Weighted cluster bounds for the t–J model on the two-leg ladder at n = 5/6

Spin-½ electrons move on an infinite one-dimensional lattice with sites A and B in each cell, and the operators c are projected so that no site is doubly occupied. Each cell's bonds, with the far end's cell offset in brackets, are of two types:
  α (legs): A–A(1), B–B(1)
  β (rungs): A–B
Each site has three bonds.

  H = Σ_bonds [−t T_ij + J(S_i·S_j − (1/4) n_i n_j)],

with T_ij = Σ_σ (c†_iσ c_jσ + h.c.), n_i = n_i↑ + n_i↓ and S_i the spin at i. Here t = 1 and J = 1.5. There are n = 5/6 electrons per site, or 5/3 per cell, and e is the ground-state energy per site. How well do clusters of 2 to 10 sites bound e from below?

Bounds are rounded outwards (lower ones down, upper ones up). Unless stated otherwise, gaps and percentages come from the printed numbers.

Single bonds. Sharing each site's terms equally among its bonds writes H − μ Σ n_i, with μ = −1.5, as a sum of two-site operators h.
  α, 2 per cell: h = −T_12 + 1.5 S_1·S_2 − 0.375 n_1 n_2 + 0.5(n_1 + n_2). With N = 0 to 2 electrons the lowest levels are 0, −0.5 and −0.5.
  β, 1 per cell: the same h as α.
A cell has ⟨Σ n_i⟩ = 5/3, so e ≥ [2 × (−0.5) − 0.5 − 1.5 × 5/3]/2 = −2.0000.

Upper bounds come from trial states. Uncorrelated sites, filled at random, have energy −25/64. A Fermi sea with one fixed spin direction on each site in a quadrupled cell (a net spin of 0.04 per site, densities that differ by up to 0.70 on equivalent sites) gives e ≤ −0.9234. Matrix-product states of bond dimension 16, 40 and 100 give e ≤ −1.3170, −1.3281 and −1.3297. A gap is the distance from a lower bound to −1.3297, relative to the energy −25/64 + 1.3297 ≈ 0.9391 gained over the uncorrelated sites.

Anderson's clusters. Averaging a ground state over the lattice's symmetries keeps its energy and gives equivalent terms equal means. All sites are equivalent. So if a cluster operator h has the same total coefficient, for each type of term, as one cell of H − μ Σ n_i, then 2e − (5/3)μ = ⟨h⟩, which is at least the lowest level λ of h over all sectors of particle number and Sᶻ. Each bound has its own best μ, and a cluster's means refer to a mixture of the lowest states of h with the right density. The table gives the lower bound on e when each total is shared equally, and when the shares are optimized. Sites are named by position, so B1 is site B of cell 1.
row | sites | shape | bonds | largest sector | equal weights | optimized | gap | seconds
(a) | A0 B0 A1 | path | 1α 1β | 6 | −1.7858 | −1.7623 | 46% | <0.1
(b) | A0 B0 A1 B1 | 4-ring | 2α 2β | 12 | −1.6446 | −1.6446 | 34% | <0.1
(c) | A0 A1 B1 A2 | star | 2α 1β | 12 | −1.4811 | −1.4723 | 15% | <0.1
(d) | A0 B0 A1 B1 A2 | 4-ring, one dangling site | 3α 2β | 30 | −1.5337 | −1.4335 | 11% | <0.1
(e) | A0 B0 A1 B1 A2 B2 | two 4-rings | 4α 3β | 90 | −1.4593 | −1.4174 | 9.3% | <0.1
(f) | A0 B0 A1 B1 A2 B2 A3 | two 4-rings, one dangling site | 5α 3β | 210 | −1.4599 | −1.3874 | 6.1% | 0.5
(g) | A0 B0 A1 B1 A2 B2 A3 B3 | three 4-rings | 6α 4β | 560 | −1.4338 | −1.3819 | 5.6% | 0.3
(h) | A0 B0 A1 B1 A2 B2 A3 B3 A4 | three 4-rings, one dangling site | 7α 4β | 1680 | −1.4259 | −1.3625 | 3.5% | 3
(i) | A0 B0 A1 B1 A2 B2 A3 B3 A4 B4 | four 4-rings | 8α 5β | 4200 | −1.4019 | −1.3519 | 2.4% | 2
With equal weights (d) and (f) each lose to some smaller cluster. Optimized, (f) with 7 sites beats every equal-weight row. At equal size, optimized (c) beats (b) despite having fewer bonds.

Number the sites as listed, from 1. Row (a) has bonds α 13, β 12. Its optimized weights, at μ = −0.07, round to
  h = −2 T_13 − T_12 + 3 S_1·S_3 + 1.5 S_1·S_2 − 0.75 n_1 n_3 − 0.375 n_1 n_2 + 0.54 n_1 − 0.45 n_2 + 0.05 n_3.
With 0, 1, 2, … electrons the lowest levels are about 0.00, −2.02, −3.407, −3.409. The proved minimum gives e ≥ [−3.4091 − 0.07 × 5/3]/2 ≥ −1.7629. A separate certificate, not shown, has less rounded coefficients, and its own minimum over all particle numbers gives −1.7623.

Row (d) has bonds α 13 24 35, β 12 34. Its optimized weights, at μ = −0.43, round to
  h = −0.7 T_13 − 0.57 T_24 − 0.73 T_35 − 0.46 T_12 − 0.54 T_34 + 1.43 S_1·S_3 + 0.21 S_2·S_4 + 1.36 S_3·S_5 + 0.22 S_1·S_2 + 1.28 S_3·S_4 − 0.12 n_2 n_4 − 0.63 n_3 n_5 − 0.135 n_1 n_2 − 0.24 n_3 n_4 − 0.2 n_1 − 0.22 n_2 + 0.96 n_3 − 0.09 n_4 + 0.41 n_5.
The levels are about 0.00, −1.15, −2.02, −2.148, −2.153, −2.151. The proved minimum gives e ≥ [−2.1526 − 0.43 × 5/3]/2 ≥ −1.4347. A separate certificate with less rounded coefficients gives −1.4335.

Row (e) has bonds α 13 24 35 46, β 12 34 56. Its optimized weights, at μ = −0.52, round to
  h = −2(T_13 + T_24 + T_35 + T_46)/4 − 0.47(T_12 + T_56)/2 − 0.53 T_34 + 3(S_1·S_3 + S_2·S_4 + S_3·S_5 + S_4·S_6)/4 + 0.21(S_1·S_2 + S_5·S_6)/2 + 1.29 S_3·S_4 − 0.75(n_1 n_3 + n_2 n_4 + n_3 n_5 + n_4 n_6)/4 − 0.075(n_1 n_2 + n_5 n_6)/2 − 0.3 n_3 n_4 − 0.05(n_1 + n_2 + n_5 + n_6)/4 + 1.09(n_3 + n_4)/2.
The levels are about 0.00, −0.84, −1.60, −1.77, −1.968, −1.967, −1.968. The proved minimum gives e ≥ [−1.9683 − 0.52 × 5/3]/2 ≥ −1.4175. A separate certificate with less rounded coefficients gives −1.4174.

Row (g) has bonds α 13 24 35 46 57 68, β 12 34 56 78. In its certificate, at μ = −0.51, h is the sum over rows of the coefficient times the average of the operators.
operators | equal share | mean at equal shares (uncertified) | optimized coefficient, rounded
T_ij on α bonds, total −2:
  T_13, T_24, T_57, T_68 | 2/3 | 0.27 | −0.95
  T_35, T_46 | 1/3 | 0.27 | −1.05
T_ij on β bonds, total −1:
  T_12, T_78 | 1/2 | 0.22 | −0.12
  T_34, T_56 | 1/2 | 0.13 | −0.88
S_i·S_j on α bonds, total 3:
  S_1·S_3, S_2·S_4, S_5·S_7, S_6·S_8 | 2/3 | −0.37 | 1.5
  S_3·S_5, S_4·S_6 | 1/3 | −0.23 | 1.5
n_i n_j on α bonds, total −0.75:
  n_1 n_3, n_2 n_4, n_5 n_7, n_6 n_8 | 2/3 | 0.69 | −0.39
  n_3 n_5, n_4 n_6 | 1/3 | 0.68 | −0.36
S_i·S_j on β bonds, total 1.5:
  S_1·S_2, S_7·S_8 | 1/2 | −0.31 | 0.07
  S_3·S_4, S_5·S_6 | 1/2 | −0.22 | 1.43
n_i n_j on β bonds, total −0.375:
  n_1 n_2, n_7 n_8 | 1/2 | 0.71 | 0.155
  n_3 n_4, n_5 n_6 | 1/2 | 0.72 | −0.53
n_i, total 1.02:
  n_1, n_2, n_7, n_8 | 1/2 | 0.83 | −0.19
  n_3, n_4, n_5, n_6 | 1/2 | 0.84 | 1.21
The levels are about 0.00, −0.75, −1.40, −1.60, −1.76, −1.82, −1.913, −1.878, −1.915. The proved minimum gives e ≥ [−1.9146 − 0.51 × 5/3]/2 = −1.3823. A separate certificate with less rounded coefficients gives −1.3819. Equal weights let ⟨S_3·S_5⟩ exceed ⟨S_1·S_3⟩ by 0.14, and the optimum brings both to about −0.29.

Reweighting (g) gains 0.0519, or 50% of its gap at equal weights. By the unrounded bounds of separate runs, reweighting only S_i·S_j gives 32% of that gain, only T_ij gives 6%, only n_i n_j gives 5% and only n_i gives under 1%. Reweighting all but S_i·S_j gives 23%, all but T_ij gives 81%, all but n_i n_j gives 97% and all but n_i gives 97%.

The gap 0.0522 of (g) splits among the terms of H by the difference of their uncertified means:
term | coefficient per site | mean in the bound | in the best trial state | part of the gap
T_ij on α bonds | −1 | 0.2700 | 0.2454 | 0.0246
T_ij on β bonds | −0.5 | 0.1764 | 0.1614 | 0.0075
S_i·S_j on α bonds | 1.5 | −0.2939 | −0.2422 | 0.0776
n_i n_j on α bonds | −0.375 | 0.6826 | 0.6824 | 0.0001
S_i·S_j on β bonds | 0.75 | −0.2587 | −0.3320 | −0.0550
n_i n_j on β bonds | −0.1875 | 0.7081 | 0.7227 | −0.0027
These approximate parts add up to 0.0521.

Result: −1.3519 ≤ e ≤ −1.3297, a gap of 2.4%. The lower bound comes from row (i), by a separate certificate that is not shown. The best mean-field energy found, −0.9234, is too high by 0.4063 to 0.4285.